Temple's bound by hand for the lowest S level of charges −1, −2, +4 with masses 8, 1, 72

Particles 1, 2 and 3 have charges −1, −2, +4 and masses 8, 1, 72, and move in continuous space. With ħ = 1,
H = p₁²/16 + p₂²/2 + p₃²/144 − 4/r₁ − 8/r₂ + 2/r₁₂,
where r₁ and r₂ are measured from particle 3 and p₃ = −p₁ − p₂.
The S sector has L = 0 and even parity. Its continuum starts at E∞ = −57.6, the 1s energy of the pair (1, 3), whose reduced mass is 7.2. Enclose its lowest level E₁ with a single exponential, relative to the binding energy B = E∞ − E₁.

Bounds are rounded outwards (lower ones down, upper ones up). Gaps and the final percentages come from the printed numbers.

Removing the recoil. Particle 3's kinetic energy and a share of particle 1's attraction form a hydrogenic problem, so p₃²/144 − 0.4/r₁ ≥ −72 × 0.4²/2. That leaves an atom with a fixed centre:
H ≥ H′ = p₁²/16 + p₂²/2 − 3.6/r₁ − 8/r₂ + 2/r₁₂ − 5.76

The next level. Removing the positive term 2/r₁₂ lowers the first levels to −89.6 (1s1s), −65.6 (1s2s) and −61.15… (1s3s). On 1s1s and 1s2s, r₁₂ has the matrix D ≈ [0.1965, −0.06804; −0.06804, 0.7523], and by Cauchy–Schwarz 1/r₁₂ is at least the operator that is D⁻¹ on them and 0 elsewhere (Bazley's projection). Adding 2D⁻¹ to their energies gives [−79.09, 0.95; 0.95, −62.86], with eigenvalues −79.15 and −62.80. 1s3s and the higher states stay put, so, rounding down, E₂ ≥ −62.9. With no level in between, (H − E₁)(H + 62.9) ≥ 0, which is Temple's E₁ ≥ ⟨H⟩ − σ²/(−62.9 − ⟨H⟩) for a state with ⟨H⟩ < −62.9 and variance σ².

An uncorrelated function. Take φ = exp(−28.8r₁ − 6.5r₂), with θᵢ the angle at particle i:
Hφ/φ ≈ −79.01840 − 203/(144r₂) + 2/r₁₂ − 2.6 cos θ₃.
Here ⟨1/r₂⟩ = 6.5, ⟨1/r₁₂⟩ ≈ 6.0998 and ⟨cos θ₃⟩ = 0, so ⟨H⟩ ≈ −79.01840 − 9.16319 + 12.19960 = −75.98199, which rounds up to −75.981. Also ⟨1/r₁₂²⟩ ≈ 68.612, ⟨1/r₂²⟩ = 84.5, ⟨1/(r₂r₁₂)⟩ ≈ 62.593, ⟨cos² θ₃⟩ = 1/3 and ⟨cos θ₃/r₁₂⟩ ≈ 0.79669. The covariances of 1/r₂, 1/r₁₂ and cos θ₃ are
[42.25, 22.94, 0; 22.94, 31.40, 0.7967; 0, 0.7967, 0.3333].
Weighted by the coefficients in Hφ/φ, the diagonal gives 83.96 + 125.60 + 2.25 and the cross terms −137.64, so σ² ≈ 74.2. Subtracting 74.2/13.081 gives −81.66 ≤ E₁ ≤ −75.981.

A correlated function. Take φ = exp(−28.8r₁ − 7.5r₂ + 1.15r₁₂):
Hφ/φ ≈ −86.8595 − 19/(48r₂) + 0.70625/r₁₂ + 4.14 cos θ₁ + 8.625 cos θ₂ − 3 cos θ₃.
Here ⟨1/r₂⟩ ≈ 6.419, ⟨1/r₁₂⟩ ≈ 5.902, ⟨cos θ₁⟩ ≈ 0.2449, ⟨cos θ₂⟩ ≈ 0.9403 and ⟨cos θ₃⟩ ≈ −0.03755, so ⟨H⟩ ≈ −86.8595 − 2.5409 + 4.1683 + 1.0139 + 8.1101 + 0.1127 = −75.9954, which rounds up to −75.995. The covariances of 1/r₂, 1/r₁₂, cos θ₁, cos θ₂ and cos θ₃ are
[42.43, 22.05, 0.7658, −0.5348, 0.02136; 22.05, 28.60, −0.1082, −0.4154, 0.7658; 0.7658, −0.1082, 0.3153, −0.01442, −0.2953; −0.5348, −0.4154, −0.01442, 0.02361, −0.01857; 0.02136, 0.7658, −0.2953, −0.01857, 0.3311].
Weighted by the coefficients in Hφ/φ, the diagonal gives 6.65 + 14.27 + 5.40 + 1.76 + 2.98 and the cross terms −12.81, so σ² ≈ 18.25. Subtracting 18.25/13.095 gives −77.389 ≤ E₁ ≤ −75.995.

For scale, a separate calculation with 126 Hylleraas terms gives −76.11809 ≤ E₁ ≤ −76.11749, whose upper end gives B ≈ 18.5. These are several choices of exp(−αr₁ − βr₂ + γr₁₂), some tuned on a coarse grid:
choice | α, β, γ | E₁ ≤ | σ² | E₁ ≥ | gap/B
hydrogenic | 28.8, 7.8904…, 0 | −74.683 | 162 | −88.5 | 0.75
tuned for ⟨H⟩ at γ = 0 | 28.3, 6, 0 | −76.002 | 84.4 | −82.45 | 0.35
tuned for Temple at γ = 0 | 28.8, 6.5, 0 | −75.981 | 74.2 | −81.66 | 0.31
tuned for ⟨H⟩ | 28.8, 6.5, 0.35 | −76.052 | 49.5 | −79.82 | 0.20
tuned for Temple | 28.8, 7.5, 1.15 | −75.995 | 18.25 | −77.389 | 0.075
exact cusps | 28.8, 7.8904…, 16/9 | −75.866 | 31.46 | −78.293 | 0.13

One more term, ψ = (1 + t f) exp(−28.8r₁ − 7.5r₂ + 1.15r₁₂), with t chosen for the lower bound:
f | t | E₁ ≤ | σ² | E₁ ≥ | gap/B
r₁₂² | −0.86 | −75.8424 | 17.0014 | −77.157 | 0.071
r₁r₂ cos θ₃ | 4 | −76.0807 | 8.29 | −76.710 | 0.034
(r₁ − r₂)² | 0.36 | −76.012 | 17.39 | −77.339 | 0.072
r₂² | 1 | −75.965 | 17.51 | −77.306 | 0.072
The table leaves out f = r₁₂, r₁r₂, r₁, r₂ and (r₁₂ − r₂), each of which removes under 3% of the lower bound's error. For f = r₁r₂ cos θ₃, in Lehmann's form, E₁ ≥ −62.9 + ‖(H + 62.9)ψ‖²/⟨ψ|H + 62.9|ψ⟩ ≈ −62.9 − (189.74 − 4.0438t + 0.48761t²)/(13.096 + 0.032689t − 0.0058035t²), which at t = 4 is at least −76.710.

Measured from −76.11749, that function's upper bound is 0.20% of B higher and its lower bound 3.2% lower, against 73% without repulsion. Bazley's small matrix itself gives E₁ ≥ −79.2, which is 17% lower.